Local energies for atoms coupled to cavities on an open chain of four sites

The bonds ⟨ij⟩ are 1–2, 2–3, 3–4. N bosonic excitations hop by −Σ t(bᵢ†bⱼ + bⱼ†bᵢ). On sites 1 and 4 a two-level atom holds at most one, at energy δ, and elsewhere a cavity holds any number, at energy 0. Enclose the lowest eigenvalue E₀ for
  (a) N = 3; t = 3; δ = 2
  (b) N = 3; t = 1; δ = 1
  (c) N = 3; t = 2 on 2–3 and 3 elsewhere; δ = 1

Bounds are rounded outwards (lower ones down, upper ones up). Percentages come from the rounded numbers as printed.

(a) Use the symmetric wavefunction ψ of the N positions, labelled by the sites' occupations. A hop from a site with n bosons then carries a factor n. No off-diagonal element is positive, so by Perron–Frobenius some ground state is nonnegative and has every symmetry. Up to the site permutation (1 4)(2 3), the amplitudes (with their weights) are ψ₁ on 1200 (6), ψ₂ on 1110 (12), ψ₃ on 1101 (12), ψ₄ on 1020 (6), ψ₅ on 0300 (2), ψ₆ on 0210 (6). The weight w counts the configurations that share an amplitude, times N!/Π nᵢ!. H is symmetric for the squared norm Σ wψ², and ⟨H⟩ = Σ wψ(Hψ)/Σ wψ². On the amplitudes, H acts as
  (Hψ)₁ = 2ψ₁ − 6ψ₂ − 3ψ₅
  (Hψ)₂ = −3ψ₁ + 2ψ₂ − 3ψ₃ − 3ψ₄ − 3ψ₆
  (Hψ)₃ = −3ψ₂ + ψ₃ − 3ψ₄
  (Hψ)₄ = −6ψ₂ − 6ψ₃ + 2ψ₄ − 3ψ₆
  (Hψ)₅ = −9ψ₁ − 9ψ₆
  (Hψ)₆ = −6ψ₂ − 3ψ₄ − 3ψ₅ − 6ψ₆
The row sums are −7, −10, −5, −13, −18, −18, so E₀ ≥ −18 (Gershgorin).

For any positive ψ, the lowest level is a weighted average of the entry-by-entry ratios Hψ/ψ, as the overlap of ψ with that nonnegative ground state shows. So the least ratio is a lower bound (Barta), while ⟨H⟩ is an upper bound. ψ = (2, 2, 1, 2, 4, 4) gives Hψ = (−20, −23, −11, −26, −54, −54), with ratios −10, −11.5, −11, −13, −13.5, −13.5. The least gives E₀ ≥ −27/2 = −13.5, and ⟨H⟩ = (−240 − 552 − 132 − 312 − 432 − 1296)/(24 + 48 + 12 + 24 + 32 + 96) = −741/59 ≤ −12.5593.

ψ = (6, 7, 4, 8, 16, 17) gives Hψ = (−78, −91, −41, −101, −207, −216), with ratios of about −13, −13, −10.25, −12.625, −12.94, −12.71. The least gives E₀ ≥ −13, and ⟨H⟩ = (−2808 − 7644 − 1968 − 4848 − 6624 − 22032)/(216 + 588 + 192 + 384 + 512 + 1734) ≤ −12.6651.

ψ = (27, 30, 14, 33, 71, 73) gives Hψ = (−339, −381, −175, −417, −900, −930), with ratios of about −12.56, −12.7, −12.5, −12.64, −12.68, −12.74. The least gives E₀ ≥ −930/73 ≥ −12.7398, and ⟨H⟩ = (−54918 − 137160 − 29400 − 82566 − 127800 − 407340)/(4374 + 10800 + 2352 + 6534 + 10082 + 31974) ≤ −12.6926.

Hence −12.7398 ≤ E₀ ≤ −12.6926, a gap of 0.37% of the trial energy's depth below the best unsymmetrized configuration (at 0). Numerically (uncertified) E₀ ≈ −12.6930, so the lower bound has over 99% of the slack.

(b) Now
  (Hψ)₁ = ψ₁ − 2ψ₂ − ψ₅
  (Hψ)₂ = −ψ₁ + ψ₂ − ψ₃ − ψ₄ − ψ₆
  (Hψ)₃ = −ψ₂ + ψ₃ − ψ₄
  (Hψ)₄ = −2ψ₂ − 2ψ₃ + ψ₄ − ψ₆
  (Hψ)₅ = −3ψ₁ − 3ψ₆
  (Hψ)₆ = −2ψ₂ − ψ₄ − ψ₅ − 2ψ₆
The row sums are −2, −3, −1, −4, −6, −6, so E₀ ≥ −6.

ψ = (2, 2, 1, 2, 4, 4) gives Hψ = (−6, −7, −3, −8, −18, −18), with ratios −3, −3.5, −3, −4, −4.5, −4.5. The least gives E₀ ≥ −9/2 = −4.5, and ⟨H⟩ = (−72 − 168 − 36 − 96 − 144 − 432)/(24 + 48 + 12 + 24 + 32 + 96) = −237/59 ≤ −4.0169.

ψ = (7, 7, 3, 8, 18, 18) gives Hψ = (−25, −29, −12, −30, −75, −76), with ratios of about −3.57, −4.14, −4, −3.75, −4.17, −4.22. The least gives E₀ ≥ −38/9 ≥ −4.2223, and ⟨H⟩ = (−1050 − 2436 − 432 − 1440 − 2700 − 8208)/(294 + 588 + 108 + 384 + 648 + 1944) = −2711/661 ≤ −4.1013.

ψ = (30, 33, 14, 36, 87, 89) gives Hψ = (−123, −136, −55, −147, −357, −367), with ratios of about −4.1, −4.12, −3.93, −4.08, −4.10, −4.12. The least gives E₀ ≥ −367/89 ≥ −4.1236, and ⟨H⟩ = (−22140 − 53856 − 9240 − 31752 − 62118 − 195978)/(5400 + 13068 + 2352 + 7776 + 15138 + 47526) = −3473/845 ≤ −4.1100.

Hence −4.1236 ≤ E₀ ≤ −4.1100, a gap of 0.33% of the trial energy's depth below the best unsymmetrized configuration (at 0). Numerically E₀ ≈ −4.1103, so the lower bound has 98% of the slack.

(c) Now
  (Hψ)₁ = ψ₁ − 4ψ₂ − 3ψ₅
  (Hψ)₂ = −2ψ₁ + ψ₂ − 3ψ₃ − 2ψ₄ − 3ψ₆
  (Hψ)₃ = −3ψ₂ − 3ψ₄
  (Hψ)₄ = −4ψ₂ − 6ψ₃ + ψ₄ − 3ψ₆
  (Hψ)₅ = −9ψ₁ − 6ψ₆
  (Hψ)₆ = −6ψ₂ − 3ψ₄ − 2ψ₅ − 4ψ₆
The row sums are −6, −9, −6, −12, −15, −15, so E₀ ≥ −15.

ψ = (3, 3, 2, 4, 6, 6) gives Hψ = (−27, −35, −21, −38, −63, −66), with ratios of about −9, −11.67, −10.5, −9.5, −10.5, −11. The least gives E₀ ≥ −35/3 ≥ −11.6667, and ⟨H⟩ = (−486 − 1260 − 504 − 912 − 756 − 2376)/(54 + 108 + 48 + 96 + 72 + 216) = −1049/99 ≤ −10.5959.

ψ = (7, 8, 5, 9, 14, 15) gives Hψ = (−67, −84, −51, −98, −153, −163), with ratios of about −9.57, −10.5, −10.2, −10.89, −10.93, −10.87. The least gives E₀ ≥ −153/14 ≥ −10.9286, and ⟨H⟩ = (−2814 − 8064 − 3060 − 5292 − 4284 − 14670)/(294 + 768 + 300 + 486 + 392 + 1350) ≤ −10.6362.

ψ = (36, 44, 27, 51, 79, 86) gives Hψ = (−377, −469, −285, −545, −840, −919), with ratios of about −10.47, −10.66, −10.56, −10.69, −10.63, −10.69. The least gives E₀ ≥ −545/51 ≥ −10.6863, and ⟨H⟩ = (−81432 − 247632 − 92340 − 166770 − 132720 − 474204)/(7776 + 23232 + 8748 + 15606 + 12482 + 44376) ≤ −10.6495.

Hence −10.6863 ≤ E₀ ≤ −10.6495, a gap of 0.35% of the trial energy's depth below the best unsymmetrized configuration (at 0). Numerically E₀ ≈ −10.6500, so the lower bound has 99% of the slack.